Sharing out the kinetic energy in HeH₈⁹⁺ as a centred cube

Nucleus 1 (charge 2) is at the origin; nuclei 2–9 (charge 1) are 2.5 from the origin along (±1,±1,±1). They are held fixed. An electron in ℝ³, at distances r₁, …, r₉ from them, has H = −½Δ − 2/r₁ − 1/r₂ − … − 1/r₉ in atomic units. How well do fragments of fewer than 9 nuclei bound its ground energy E from below?

Bounds are rounded outwards (lower ones down, upper ones up). Gaps, and the percentages of them closed, come from the printed bounds.

The point group Oh makes the sites within {2–9} equivalent. The distances are
site | to 1 | to 2–9
1 | – | 2.5 (×8)
2 | 2.5 | 2.89 (×3), 4.08 (×3), 5

If H is an average of Hamiltonians with charges on fewer sites, E is at least the average of their ground energies, since H's ground state is a trial state for each of these fragments. If each fragment's weight is shared among its images under Oh, it's enough to match the total charges 2 on {1} and 8 on {2–9}. Single atoms do best with charge 10 each and the weights 1/5 and 4/5, which gives E ≥ −50. For more sites, a search with linear programs picks weights, and charges in steps of 0.5. Beyond pairs it skips some sets of sites, favouring the most spread out. Pairs are certified in spheroidal coordinates, larger fragments by Birman–Schwinger.

With nearest-neighbour pairs:
−½Δ − 3/r₁ − 8/r₂ (sites 2.5 apart) ≥ −33.21, weight 2/3
−½Δ − 8/r₂ ≥ −32, weight 1/3
The charges add up: (2/3)(3) = 2 on {1}; (2/3)(8) + (1/3)(8) = 8 on {2–9}. So E ≥ −(2/3)(33.21) − (1/3)(32) ≥ −32.81.

With all pairs:
−½Δ − 5/r₁ − 5/r₂ (sites 2.5 apart) ≥ −14.51, weight 2/5
−½Δ − 5/r₂ − 5/r₉ (sites 5 apart) ≥ −13.51, weight 3/5
The charges add up: (2/5)(5) = 2 on {1}; (2/5)(5) + (3/5)(10) = 8 on {2–9}. So E ≥ −(2/5)(14.51) − (3/5)(13.51) ≥ −13.91.

With triples:
−½Δ − 3.5/r₁ − 3.5/r₂ − 3.5/r₉ (sites 2.5, 2.5, 5 apart) ≥ −9.00, weight 4/7
−½Δ − 3/r₂ − 3/r₅ − 3/r₇ (sites 4.08, 4.08, 4.08 apart) ≥ −6.08, weight 1/3
−½Δ − 3.5/r₂ − 3.5/r₅ − 3.5/r₇ ≥ −8.02, weight 2/21
The charges add up: (4/7)(3.5) = 2 on {1}; (4/7)(7) + (1/3)(9) + (2/21)(10.5) = 8 on {2–9}. So E ≥ −(4/7)(9.00) − (1/3)(6.08) − (2/21)(8.02) ≥ −7.94.

With quadruples:
−½Δ − 2.5/r₁ − 2.5/r₂ − 2.5/r₅ − 2.5/r₇ (sites 2.5, 2.5, 2.5, 4.08, 4.08, 4.08 apart) ≥ −6.17, weight 4/5
−½Δ − 2.5/r₂ − 2.5/r₅ − 2.5/r₇ − 2.5/r₈ (sites 4.08, 4.08, 4.08, 4.08, 4.08, 4.08 apart) ≥ −5.05, weight 1/5
The charges add up: (4/5)(2.5) = 2 on {1}; (4/5)(7.5) + (1/5)(10) = 8 on {2–9}. So E ≥ −(4/5)(6.17) − (1/5)(5.05) ≥ −5.95.

All 9 nuclei together, with 20 Sturmian shells each, give −5.209 ≤ E ≤ −5.187 in 1.7 s. Gaps are measured from −5.187.
fragments | site sets tried | lower | gap/(−E) | previous gap closed | added time
atoms | 2 | −50 | 864% | – | –
nearest-neighbour pairs | 1 | −32.81 | 533% | 38% | 0.3 s
all pairs | 4 | −13.91 | 168% | 68% | 0.3 s
triples | 6 | −7.94 | 53% | 68% | 4.0 s
quadruples | 7 | −5.95 | 15% | 72% | 12 s

By weight, the chosen pairs are 4.00 apart, against 3.43 over all 36 pairs. Searching again without one pair and its equivalents takes −13.91 to −18.81 for {1,2} and −14.05 for {2,9}. The pair bound lets each fragment choose its own state, with these uncertified moments:
state | ⟨−½Δ⟩ | ⟨1/r⟩ at 1 | ⟨1/r⟩ at 2–9
{1,2}, charges 5, 5 | 12.5 | 2.70 | 2.70
{2,9}, charges 5, 5 | 12.5 | – | 2.60
all 9 | 2.0 | 2.00 | 0.400
On average they pay 12.5 of kinetic energy for 26.4 of attraction, where the real state pays 2.0 for 7.2.

The nuclei repel by at least 14.29, so the −13.91 from all pairs, unlike the atoms' bound, puts this geometry above −2, the energy of He⁺ and 8 distant bare nuclei.